A band-filling lower bound for the Hubbard model on the honeycomb lattice at n = 2/3

Spin-½ electrons move on an infinite two-dimensional lattice with sites A and B in each cell. Each cell's bonds, with the far end's cell offset in brackets, are A–B, B–A(1,0), B–A(0,1). Each site has three bonds.

  H = −Σ_bonds t T_ij + Σ_sites U d_i,

with T_ij = Σ_σ (c†_iσ c_jσ + h.c.), n_i = n_i↑ + n_i↓ and d_i = n_i↑ n_i↓. Here t = 1 and U = 4. There are n = 2/3 electrons per site, or 4/3 per cell, and e is the ground-state energy per site. How well does Pauli's principle for the Hubbard operators bound e?

Bounds are rounded outwards (lower ones down, upper ones up). Gaps and percentages come from the printed numbers.

All sites are equivalent, so a ground state averaged over lattice symmetries and spin rotations has ⟨n_iσ⟩ = 1/3. Split c_σ into ξ_σ = c_σ(1 − n_−σ) and η_σ = c_σ n_−σ. Their mean anticommutators are 2/3 and 1/3, with no cross term. On a site Σ_σ η†η = 2d and ξ†η = 0, so for any μ and λ, H − μN is a quadratic form in (ξ, η). Each level ε of the hopping matrix gives it the block [[ε − μ, ε − λ], [ε − λ, ε − μ + 2]]. Since 0 ≤ A†A ≤ {A, A†} for any sum A of these operators, the matching block of occupations lies between 0 and diag(2/3, 1/3). Its least energy f is the sum of the negative eigenvalues of that diagonal matrix times the form's block. They solve E² − τE + D = 0, with τ the product's trace and D its determinant. With both spins,
  e ≥ (2/3)μ + 2 avg f(ε),
where avg is the mean over the levels.

At wave vector k the levels solve ε² − 3 − 2 cos k₁ − 2 cos k₂ − 2 cos(k₁ − k₂) = 0. Let w sum the products of t over the walks of j steps from A to each site. By j:
    1: 1 on B(−1,0), B(0,−1), B. Σw² = 3.
    2: 3 on A; 1 on A(−1,0), A(−1,1), A(0,−1), A(0,1), A(1,−1), A(1,0). Σw² = 15.
    3: 5 on B(−1,0), B(0,−1), B; 2 on B(−1,−1), B(−1,1), B(1,−1); 1 on B(−2,0), B(−2,1), B(0,−2), B(0,1), B(1,−2), B(1,0). Σw² = 93.
    4: 15 on A; 8 on A(−1,0), A(−1,1), A(0,−1), A(0,1), A(1,−1), A(1,0); 2 on A(−2,1), A(−1,−1), A(−1,2), A(1,−2), A(1,1), A(2,−1); 1 on A(−2,0), A(−2,2), A(0,−2), A(0,2), A(2,−2), A(2,0). Σw² = 639.
    5: 31 on 3 sites; 18 on 3 sites; 11 on 6 sites; 3 on 6 sites; 2 on 3 sites; 1 on 6 sites. Σw² = 4653.
    6: 93 on A; 60 on 6 sites; 24 on 6 sites; 15 on 6 sites; 3 on 12 sites; 1 on 6 sites. Σw² = 35169.
The moment M_j = avg ε^j is (−1)^j w at the start, and M_2j = Σw². So M_2 = 3, M_4 = 15, M_6 = 93 and M_8 = 639, and odd ones vanish.

A site's |t| add up to 3, so x = ε/3 lies in [−1, 1], and any polynomial p(x) ≤ f there gives a bound. It suffices that p ≤ 0, p ≤ τ and p² − τp + D ≥ 0, which exact root isolation confirms. The mean of x^j is M_j/3^j.
  μ = −0.2, λ = −1: τ = ε + 13/15, D = (4/45)ε − 28/225, p = −1.092x² + 0.999x − 0.234, and −2/15 + 2(−0.234 − 1.092 × 1/3) gives e ≥ −1.3294.
  μ = −0.8, λ = −1.5: τ = ε + 22/15, D = (2/15)ε − 1/450, p = −0.192x⁴ + 0.702x³ − 0.786x² + 0.318x − 0.043, and −8/15 + 2(−0.043 − 0.786 × 1/3 − 0.192 × 5/27) gives e ≥ −1.2145.
  μ = −0.7, λ = −1.4: τ = ε + 41/30, D = (2/15)ε − 7/450, p = 0.399x⁶ − 0.647x⁵ − 0.384x⁴ + 1.333x³ − 0.922x² + 0.243x − 0.023, and −7/15 + 2(−0.023 − 0.922 × 1/3 − 0.384 × 5/27 + 0.399 × 31/243) gives e ≥ −1.1678.
For the last, with each entry rounded from its exact value:
ε | τ | D | roots | f | p
−3 | −1.633 | −0.416 | −1.857, 0.224 | −1.857 | −1.859
−2.25 | −0.883 | −0.316 | −1.156, 0.273 | −1.156 | −1.183
−1.5 | −0.133 | −0.216 | −0.536, 0.402 | −0.536 | −0.539
−0.75 | 0.617 | −0.116 | −0.151, 0.767 | −0.151 | −0.163
0 | 1.367 | −0.016 | −0.011, 1.378 | −0.011 | −0.023
0.75 | 2.117 | 0.084 | 0.041, 2.076 | 0 | −0.001
1.5 | 2.867 | 0.184 | 0.066, 2.801 | 0 | −0.003
2.25 | 3.617 | 0.284 | 0.080, 3.536 | 0 | −0.001
3 | 4.367 | 0.384 | 0.090, 4.277 | 0 | −0.001

Upper bounds come from trial states. Uncorrelated sites, filled at random so as to minimize just the on-site terms, have energy 0. A Hartree–Fock state in a doubled cell (local spins up to 0.14, hardly any net spin) gives e ≤ −0.8779. Separate strips holding 11/12 of the bonds, in matrix-product states of bond dimension 120, give e ≤ −0.9128. A gap is the distance from a lower bound to −0.9128, relative to the energy 0.9128 gained over the uncorrelated sites.

Higher degrees use longer walks:
highest degree allowed | μ | λ | lower bound | gap | seconds
2 | −0.2 | −1 | −1.3294 | 46% | 0.2
4 | −0.8 | −1.5 | −1.2145 | 33% | 0.2
6 | −0.7 | −1.4 | −1.1678 | 28% | 0.2
8 | −0.68 | −1.37 | −1.1529 | 26% | 0.3
12 | −0.6 | −1.37 | −1.1510 | 26% | 0.4
16 | −0.62 | −1.37 | −1.1495 | 26% | 0.5
24 | −0.62 | −1.37 | −1.1492 | 26% | 0.9

Bounding the two parts of H separately gives −1.3157 for the free band (at degree 24) and 0 for the on-site term, a gap of 44%. The table's last row closes 41% of that. With λ = μ, so that no multiple of ξ†η = 0 is added to H − μ Σ c†c, degree 24 gives −1.2306 in place of −1.1492.

Anderson's bound instead spreads one cell of H − μN over equivalent terms of an operator h on the sites B00 A01 B01 A10 B10 A11, numbered from 1, and takes its lowest level over all particle numbers. Sites are named by position, so B10 is site B of cell (1,0). The best weights, at μ = 0, round to
  h = −3(T_12 + T_14 + T_23 + T_36 + T_45 + T_56)/6 + 8(d_1 + d_2 + d_3 + d_4 + d_5 + d_6)/6.
With 0, 1, 2, … electrons the lowest levels are about 0.00, −1.00, −1.87, −2.21, −2.499, −2.485, −2.37, −1.15, 0.17, 1.79, 3.46, 5.67, 8.00. The proved minimum gives e ≥ −2.4993/2 ≥ −1.2497.
Below, U varies, and new upper bounds are from mean-field states.
U | separate parts | degree 24 | cluster | upper bound
1 | −1.3157 | −1.2363 | −1.4222 | −1.1962
2 | −1.3157 | −1.1936 | −1.3551 | −1.0849
4 | −1.3157 | −1.1492 | −1.2497 | −0.9128
8 | −1.3157 | −1.1122 | −1.1209 | −0.6922
16 | −1.3157 | −1.0863 | −1.0112 | −0.6536
The cluster beats the degree-24 bound at U = 16.

Result: −1.1492 ≤ e ≤ −0.9128, a gap of 26%. The lower bound comes from band filling at degree 24, by a separate certificate that is not shown. The best mean-field energy found, −0.8779, is too high by 0.0349 to 0.2713.